Two strictly correlated electrons in a dome-shaped dot with a super-Gaussian core

In the continuous plane, two electrons have a density ρ that is the sum of a part ∝ exp(−r³), holding 0.25, and a part ∝ (1 − r²/36) for r < 6, holding 1.75. Pairs at distance d repel with w = 1/d. V is the least mean repulsion of any plan, a joint distribution of the two positions with density ρ.

Bounds on the repulsion are rounded outwards (lower ones down, upper ones up). Gaps come from the printed numbers.

The distance is at most r₁ + r₂, with equality on opposite sides of the centre. Its mean is therefore at most ∫rρ ≈ 0.25·0.7385 + 1.75·3.2 ≈ 5.785, and as w is falling and convex, V ≥ w(∫rρ) ≥ 0.172. Placing the second electron at −r₁ gives V ≤ ∫ρ/(4r) ≤ 0.319. Convexity also makes it best to match small radii with large ones, since swapping partners brings two distances closer together whenever one pair has both larger radii. With N(r) the mean number within r, the optimal plan has N(r₁) = t and N(r₂) = 2 − t, for t uniform in (0, 1). The two radii meet at r = 2.96.

To bound its energy, cut t into K equal slices. Since w is convex, a pair's mean repulsion in a slice is at least w at its mean distance (Jensen), and at most the chord of w there, drawn across all distances that the positions' ranges allow (w at the least, if they are unbounded). For K = 5, with the chords from unrounded radii:
t | inner radius | outer radius | mean distance | repulsion ≥ | ≤
0 to 0.2 | 0 to 0.781 | 4.88 to ∞ | 0.5034 + 5.274 | 0.1730 | 0.2049
0.2 to 0.4 | 0.781 to 1.31 | 4.33 to 4.88 | 1.033 + 4.598 | 0.1775 | 0.1793
0.4 to 0.6 | 1.31 to 1.95 | 3.86 to 4.33 | 1.6355 + 4.0952 | 0.1744 | 0.1762
0.6 to 0.8 | 1.95 to 2.49 | 3.41 to 3.86 | 2.226 + 3.638 | 0.1705 | 0.1718
0.8 to 1 | 2.49 to 2.96 | 2.96 to 3.41 | 2.73 + 3.19 | 0.1689 | 0.1700

Averaging over the slices, with the last upper bound standing for V in gap/V:
K | V ≥ | V ≤ | gap/V | time
1 | 0.172 | 0.338 | 96% | <0.01 s
2 | 0.172 | 0.212 | 23% | <0.01 s
5 | 0.17286 | 0.18044 | 4.4% | 0.01 s
20 | 0.17293 | 0.17369 | 0.44% | 0.04 s
100 | 0.172935 | 0.172995 | 0.035% | 0.2 s
500 | 0.1729357 | 0.1729407 | 0.0029% | 0.9 s

The dual certificate is the Kantorovich potential u, with u′(r) = w′(r + f), where f is the partner's radius, and u(∞) = 0. Then u(r₁) + u(r₂) − w(d) is greatest on the plan, where it equals 0.346, so V = ∫ρu − 0.346. Uncertified values:
r | N(r) | f | w(r + f) | u(r) | u(f)
0.16 | 0.010 | 5.77 | 0.169 | 0.341 | 0.173
0.37 | 0.050 | 5.47 | 0.171 | 0.335 | 0.182
0.66 | 0.150 | 5.05 | 0.175 | 0.326 | 0.195
1 | 0.290 | 4.62 | 0.178 | 0.316 | 0.208
1.5 | 0.458 | 4.19 | 0.176 | 0.300 | 0.221
1.9 | 0.583 | 3.90 | 0.172 | 0.288 | 0.230
2.4 | 0.765 | 3.49 | 0.170 | 0.273 | 0.242
2.7 | 0.887 | 3.22 | 0.169 | 0.265 | 0.250
3.1 | 1.060 | 2.83 | 0.169 | 0.253 | 0.261
3.6 | 1.283 | 2.27 | 0.170 | 0.239 | 0.277
4.3 | 1.586 | 1.36 | 0.177 | 0.218 | 0.304
5 | 1.837 | 0.693 | 0.176 | 0.196 | 0.325